Seven neutrons in the 0i13/2 shell with J = 0 and J = 12 pairing: bounds on the lowest I = 1/2 level

Seven neutrons occupy one j = 13/2 orbit, a finite basis of 14 states, as in the simplest model of ¹⁸⁹Pb on a ¹⁸²Pb core. In MeV,
H = −n₀ − n₁₂,
where n_J counts the pairs of angular momentum J = 0, 2, …, 12. Bound E, the lowest of the three levels with total spin I = 1/2.

Bounds are rounded outwards (lower ones down, upper ones up), and the certificate's collected terms down. Gaps and percentages come from the printed numbers.

⟨H⟩ depends only on the mean n_J ≥ 0, so minimizing it under any conditions that every state obeys bounds E from below. There are 7·6/2 = 21 pairs, so E ≥ 21·(−1) = −21. Written as a sum over pairs, I² fixes X = 6 n₂ + 20 n₄ + 42 n₆ + 72 n₈ + 110 n₁₀ + 156 n₁₂ at I(I + 1) + 7·5·j(j + 1) = 3/4 + 6825/4 = 1707. These sum rules still give −21.00, at n₀ = 523/52 and n₁₂ = 569/52.

The square of the rank-k multipole operator (k = 2, …, 13) can't be negative. Recoupled into pairs, it is G_k = 7 + 2 Σ R_k(J) n_J ≥ 0, with R_k(J) = −14{13/2 13/2 J; 13/2 13/2 k} (a 6j symbol). With v particles unpaired (the seniority), the quasi-spin Casimir gives n₀ = (7 − v)(9 − v)/28. The levels divide into 1 with v = 5 and 2 with v = 7, so n₀ ≤ 2/7.

Of these 13 inequalities the minimum violates seven. Each step imposes the violated one that raises the bound most. Only the closest runners-up are named, and bounds come from the unrounded minima.
1. Imposing n₀ ≤ 2/7 gives E ≥ −10.84, at n₀ = 2/7, n₂ ≈ 10.16 and n₁₂ ≈ 10.55. In its place, G₁₃ (which was −13) would give −11.45, G₃ (which was −21) would give −12.56 and G₅ (which was −22) would give −12.99.
2. G₃ = 7 − (48620 n₀ + 31603 n₂ + 2105 n₄ − 19994 n₆ − 16654 n₈ + 10725 n₁₀ + 17303 n₁₂)/24310 is −14.3 there. Imposing G₃ ≥ 0 gives E ≥ −9.59, at n₀ = 2/7, n₄ ≈ 10.12, n₆ ≈ 1.29 and n₁₂ ≈ 9.30. In its place, G₁₃ (which was −6.8) would give −9.95, G₅ (which was −6.3) would give −10.40 and G₁₀ (which was −2.2) would give −10.70.
3. G₄ = 7 + (7956 n₀ + 3519 n₂ − 2263 n₄ − 3006 n₆ + 1494 n₈ + 2349 n₁₀ − 3861 n₁₂)/3978 is −8.19 there. Imposing G₄ ≥ 0 gives E ≥ −8.72, at n₀ = 2/7, n₂ ≈ 4.85, n₆ ≈ 5.73, n₈ ≈ 1.71 and n₁₂ ≈ 8.43. In its place, G₁₂ (which was −2.9) would give −9.40.
4. G₅ = 7 − (184756 n₀ + 39083 n₂ − 81415 n₄ − 2886 n₆ + 64614 n₈ − 60159 n₁₀ + 73931 n₁₂)/92378 is −3.4 there. Imposing G₅ ≥ 0 gives E ≥ −8.49, at n₀ = 2/7, n₂ ≈ 3.014, n₄ ≈ 4.401, n₆ ≈ 1.500, n₈ ≈ 3.604 and n₁₂ ≈ 8.195. In its place, G₁₃ (which was −0.40) would give −8.58.
Now all 13 hold. For a certificate, subtract the conditions with rounded multipliers, collect terms, and give all 21 pairs the lowest coefficient:
H ≥ H − 0.9891 (2/7 − n₀) − 0.2235 G₃ − 0.2009 G₄ − 0.06841 G₅ + 0.004886 (X − 1707)
≥ −12.0727 + 0.1711 n₀ + 0.1710 n₂ + 0.1710 n₄ + 0.1710 n₆ + 0.1710 n₈ + 0.4728 n₁₀ + 0.1710 n₁₂
≥ −12.0727 + 21·0.1710 ≥ −8.49.
Leaving out one group at a time, the linear program falls to −10.70 without the odd-rank G_k, to −10.06 without seniority and to −9.57 without the even-rank G_k.

Trial states in this sector bound E from above. The one of seniority 5, with n_J ≈ 0.29, 2.05, 1.75, 3.62, 4.10, 4.85, 4.35, gives E ≤ −4.63. One of greatest G₂, with n_J ≈ 0, 2.29, 2.86, 2.57, 4.35, 3.86, 5.06, gives E ≤ −5.06. The best I = 1/2 vector in 169 determinants (0.1 s), with n_J ≈ 0, 2.23, 2.51, 3.24, 4.21, 3.70, 5.11, gives E ≤ −5.10. The best vector's excess of 3.39 MeV over −8.49 comes from the certificate's terms (multiplier times value in the unrounded state), led by 0.3018·3.70 for n₁₀ (33%), 0.2235·4.16 for G₃ (27%), 0.2009·3.90 for G₄ (23%), 0.9891·0.286 for (2/7 − n₀) (8%) and 0.06841·3.75 for G₅ (8%). The other 1% is rounding.

For O of the form a†a†a† (T1) or a†a†a (T2), the three-body terms of O†O + OO† ≥ 0 cancel, which leaves 34 matrix conditions on the n_J, of size ≤ 7. Step 4 violates 21, above all T2 at rank 7/2. That one implies 15 n₀ + 20 n₂ + 30 n₄ + 19 n₆ + 11 n₈ + 125 n₁₀ − 89 n₁₂ ≥ 0, where step 4 has −465, and this cut alone gives −7.28. With all 34, a minimum (uncertified) has n_J ≈ 0.29, 2.32, 3.72, 2.26, 3.43, 2.73, 6.26.
conditions | E ≥ | gap | time
sum rules | −21.00 | 1590% | <1 ms
linear program | −8.49 | 339% | 2 ms
+ T1 | −6.58 | 148% | 20 ms
+ T2 | −6.55 | 145% | 60 ms
Gaps to the upper bound are shares of the 1 MeV spread of the pair energies. So −6.55 ≤ E ≤ −5.10 MeV, with the lower bound from the T2 row, whose own certificate isn't printed.

Nearby spins have these numbers of levels, two lower bounds and upper bound.
I | levels | linear program | + T1, T2 | E ≤
1/2 | 3 | −8.49 | −6.55 | −5.10
3/2 | 4 | −9.07 | −7.15 | −6.04
5/2 | 7 | −9.09 | −7.18 | −6.02
7/2 | 9 | −9.12 | −7.22 | −6.30
9/2 | 10 | −9.17 | −7.27 | −6.79
11/2 | 11 | −9.22 | −7.33 | −6.91
13/2 | 13 | −9.84 | −8.14 | −7.54
15/2 | 12 | −9.31 | −7.48 | −6.60
A further trial vector, of unrestricted spin, puts the ground state at or below −8.68. Run on all 24 possible spins, listed or not, the linear program leaves 3/2 ≤ I ≤ 49/2 for it, the least bound among the rest being −8.49 at I = 1/2. Adding T1 and T2 leaves I = 45/2 or 49/2, the least bound among the rest being −8.43 at I = 41/2.